Proving the ground-state spin of a ring of 6 sites as a hopping varies

The six sites have one orbital each, and the six bonds are 1–2–3–4–5–6 and 1–6. The Hamiltonian is H = −t Σ hᵢⱼ + U Σ nᵢ↑nᵢ↓, where hᵢⱼ = Σσ (c†ᵢσ cⱼσ + h.c.) hops along a bond. Here t = 1 and U = 4, so energies are in units of t.

Let H(λ) be this Hamiltonian with the hopping on 1–2 multiplied by λ. E(S) is the finite model's lowest energy with four electrons and total spin S. Which spin is lowest at each point of 0.2 ≤ λ ≤ 0.8?

Lower bounds are rounded down, intervals where the spin is proved are rounded inwards, and those that contain a crossing outwards. Percentages come from the printed intervals.

Values on a grid prove nothing in between, but each E is a minimum of functions linear in λ, and so is concave. It therefore lies above the chord through any two lower bounds, between their points, and below the straight line ⟨H(λ)⟩ of any one trial state, whose slope is that state's hopping energy on the scaled bonds per unit λ. The lower bounds below come from verified Cholesky factorizations (the numbers of multiplets are 105 for S = 0 and 105 for S = 1; 0.06 s in all), and the lines from the lowest state at each point, rounded upwards.

λ | E(0) ≥ | line above E(0) | E(1) ≥ | line above E(1) | other spins ≥
0.2 | −4.3416 | −4.405 + 0.3176λ | −4.1450 | −4.0517 − 0.466λ | −3.0079
0.465 | −4.2894 | −4.3231 + 0.0728λ | −4.2889 | −4.0012 − 0.6184λ | −2.9762
0.5 | −4.2874 | −4.3068 + 0.0389λ | −4.3108 | −3.9917 − 0.6381λ | −2.9741
0.8 | −4.3229 | −4.0855 − 0.2965λ | −4.5272 | −3.8848 − 0.8028λ | −2.9763

The lines above E(1) from λ = 0.5 and 0.8 meet at λ ≈ 0.6491, at a height of −4.4059. The nearest rival chord, under E(0), is at −4.3050 there and clears both ends too, so S = 1 on that whole interval. The points were chosen one at a time, each near the middle of a long stretch that was still open. Using every interval's chords and the lines from its two ends, they decide this much:

point added | proved | share of the range left open
0.2 and 0.8 | S = 0 on (0.2, 0.405); S = 1 on (0.556, 0.8) | 25%
0.5 | S = 0 on (0.2, 0.46); S = 1 on (0.472, 0.8) | 2.0%
0.465 | S = 0 on (0.2, 0.46549); S = 1 on (0.46596, 0.8) | 0.078%

The singlet and the triplet cross somewhere in 0.46549 ≤ λ ≤ 0.46596. At λ = 0.465 their lines' slopes are 0.0728 and −0.6184, so raising λ favours the triplet.